Young-diagram inequalities for the SU(3) J₁–J₄ chain

For each n ∈ ℤ, the site aₙ has three states (colours), P swaps two sites, and

H = Σₙ [2 P(aₙ, aₙ₊₁) + P(aₙ, aₙ₊₄)].

Bound the ground-state energy per site, e, in exact rationals.

Bounds and percentage ranges are rounded outwards (lower ends down, upper ends up), but values after ≈ are rounded to the nearest. The gap and percentages come from the printed bounds.

Averaged over n, let x = ⟨P(aₙ, aₙ₊₁)⟩ and y = ⟨P(aₙ, aₙ₊₄)⟩, so that e = 2x + y. A block here is two groups of sites, with one coupling inside each and one between them. The sum P(A) of all swaps in a group equals Σ(column − row) over the boxes of its Young diagram, which has at most three rows and is written by row lengths. The swaps across are P(A; B) = P(A ∪ B) − P(A) − P(B), and α⊗β → γ gives the diagrams of A, B and A ∪ B. A block's lowest level is a linear inequality on the means, and a linear program combines these.

Single bonds give x ≥ −1 and y ≥ −1, so e ≥ −2 − 1 = −3. Such blocks of three gain nothing in x and y alone.

Blocks of four sites:
- P(a₁, a₆; a₂, a₅) is least for [11]⊗[2] → [211], at −2 + 1 − 1 = −2, tied with [2]⊗[11] → [211] and [2]⊗[2] → [22], so x + y ≥ −1 (the last optimum had −2).
Then e = x + (x + y) ≥ −1 − 1 = −2. An optimal point is x = −1, y = 0. Such blocks of five or six gain nothing in x and y alone.

Bring in the uncoupled p = ⟨P(aₙ, aₙ₊₂)⟩, which must cancel in the end:
- P(a₁, a₃, a₄, a₆, a₉; a₅) is least for [32]⊗[1] → [321], at 0 − 2 = −2, tied with [41]⊗[1] → [411], so 2x + 2y + p ≥ −2.
- 2P(a₁, a₃; a₂) − P(a₁, a₃) is least for [11]⊗[1] → [111], at 2(−3 + 1) − (−1) = −3, tied with [2]⊗[1] → [21], so 4x − p ≥ −3.
Then e = (1/2)(x + y) + (1/4)(2x + 2y + p) + (1/4)(4x − p) ≥ −1/2 − 1/2 − 3/4 = −7/4 = −1.75. An optimal point is x = −3/4, y = −1/4, p = 0.

All two-group blocks of up to six among nine consecutive sites, with 8 unknowns, stay at −7/4. The uncoupled p was picked with hindsight, by trying subsets of the means in this program's certificate.

From above, take products of antisymmetrized blocks. A swap is −1 inside one, and between blocks its mean is the chance of equal colours. Periods of 1, 2, 3 and 4 sites were searched.
- Single sites, repeated every three sites: give colour 1 to a₁, colour 2 to a₂ and colour 3 to a₃. Then x = 0 and y = 0, so e ≤ 0.
- Pairs, repeated every three sites: antisymmetrize a₂a₃ in colours {1, 2}; give colour 3 to a₁. Then x = (2×0 − 1)/3 = −1/3 and y = (2×0 + 1/2)/3 = 1/6, so e ≤ −1/2 = −0.5.
- Up to three sites, repeated every three sites: antisymmetrize a₁a₂a₃ in a singlet. Then x = (−2×1 + 1/3)/3 = −5/9 and y = 1/3, so e ≤ −7/9 ≈ −0.7778.

Numerically, weighted clusters of 9 sites certify e ≥ −1.451 (2 s), and a matrix-product state of bond dimension 32 certifies e ≤ −1.269 (2 s). The gap between the rational bounds −7/4 and −7/9 is 0.972, about 43% of the best upper bound's depth below the infinite-temperature energy of 1. By the numerical bounds, the rational lower bound's own error is 30 to 50% of that gap.

The matrix-product state has x = −0.663, y = 0.056 and p = 0.040 (uncertified). Its excess over −7/4, which includes its own error, is the sum of each inequality's slack times its multiplier:

inequality | slack | multiplier | product
x + y ≥ −1 | 0.393 | 1/2 | 0.197
2x + 2y + p ≥ −2 | 0.826 | 1/4 | 0.207
4x − p ≥ −3 | 0.308 | 1/4 | 0.077

These products, from the rounded means, add up to 0.481.

With coupling J on the y bonds, e = 2x + Jy. Leaving out the uncoupled pairs, the inequalities above give:

J | optimal x, y | e ≥
0 to 2 | −1, 0 | −2
2 to 8 | 0, −1 | −J